Dicke model of 10 qubits with a direct dipole coupling

N = 10 qubits with Pauli matrices X, Y, Z couple to an untruncated mode through q = a + a† and y = ΣXᵢ/√N. In units of a's quantum,
H = a†a + ΣZᵢ + 0.2qy + 0.25y².
Enclose the ground energy E over all spin sectors, and ⟨q²⟩.

Bounds and percentage ranges are rounded outwards (lower ends down, upper ends up). Gaps and percentage errors come from the printed numbers.

With |A|² = A†A, a†a = |a − a†|²/4 + q²/4 − 1/2, so the commuting coordinates x = (q, y) have the potential xᵀKx/4, with K = [1, 0.4; 0.4, 1]. The qubits' splitting is Δ = 2. If their total spin were an oscillator (Holstein–Primakoff), the squared frequencies would be the eigenvalues of diag(1, 2)(K + diag(0, 2)), so z² − 7z + 5.68 = 0 and z ≈ 0.937, 6.06. The unrounded roots estimate E as (Σ√z − 3)/2 − 10 ≈ −9.784880. A product state with ⟨X⟩ = 0, and each mode in its best Gaussian state, gives E ≤ −9.750000. Ritz's method on 891 permutation-symmetric states about it gives E ≤ −9.783387, a gain of C ≈ 0.0334.

From below, subtract |A|²/4 for one operator A on each mode and each qubit, as if the ground state were a Gaussian in x.
For a: A = (a − a†) + 0.985q + 0.118y. Its commutator leaves (0.985 − 1)/2 = −0.0075.
For a qubit: A = −icY + 1.384(X − y/√10) + (0.166q + 1.703y)/√10. Its own X has the weight 1.384 + (1.703 − 1.384)/10 = 1.4159, so c = 2/1.4159 ≈ 1.4125291 makes the commutator supply Z. In the sum over the group, Σ(X − y/√N)² = N − y² and its cross terms cancel, so the group costs 10(c² + 1.384²)/4 ≤ 9.776737.
Let W's rows be the linear forms in x that end each A. What is left of K is
K + diag(0, 1.384²) − WᵀW = [0.002219, 0.001072; 0.001072, 0.001323].
That is positive semidefinite, with the nonzero pivots 0.0022, 8.1e-4, so E ≥ −0.0075 − 9.776737 = −9.784237.

With more digits, and with parts of W left out:
restriction | lower bound | gap/C | time
no x in the mode's A (adiabatic) | −10.274 | 15 | 10 ms
W diagonal | −9.969 | 5.6 | 10 ms
no q in the qubits' A | −9.808 | 0.74 | 10 ms
no y in the mode's A | −9.7876 | 0.13 | 10 ms
no restriction | −9.783445 | 0.0017 | 10 ms
The oscillator estimate is too low by 4.2% to 4.5% of C.

Re-optimized squares give H + 0.01q² ≥ −9.773289 and H − 0.01q² ≥ −9.793817. Subtracting E ≤ −9.783387 and dividing shows 1.0098 ≤ ⟨q²⟩ ≤ 1.043 in the ground state, where a's vacuum has 1.

With one thing changed, and C taken afresh in each row:
change | product state's energy (⟨X⟩ = 0) | oscillator estimate | E | gap/C
mode–qubit couplings × 0.25 | −9.750000 | −9.775847 | [−9.774190, −9.774152] | 0.0016
× 0.5 | −9.750000 | −9.777632 | [−9.776018, −9.775976] | 0.0016
× 0.75 | −9.750000 | −9.780630 | [−9.779090, −9.779042] | 0.0017
× 1.5 | −9.750000 | −9.797381 | [−9.796256, −9.796164] | 0.0020
× 2 | −9.75000 | −9.81587 | [−9.81522, −9.81505] | 0.0026
each N × 4 | −39.750000 | −39.784880 | [−39.784530, −39.784513] | 4.9e-4
each N × 20 | −199.7500000 | −199.7848797 | [−199.7848124, −199.7848069] | 1.6e-4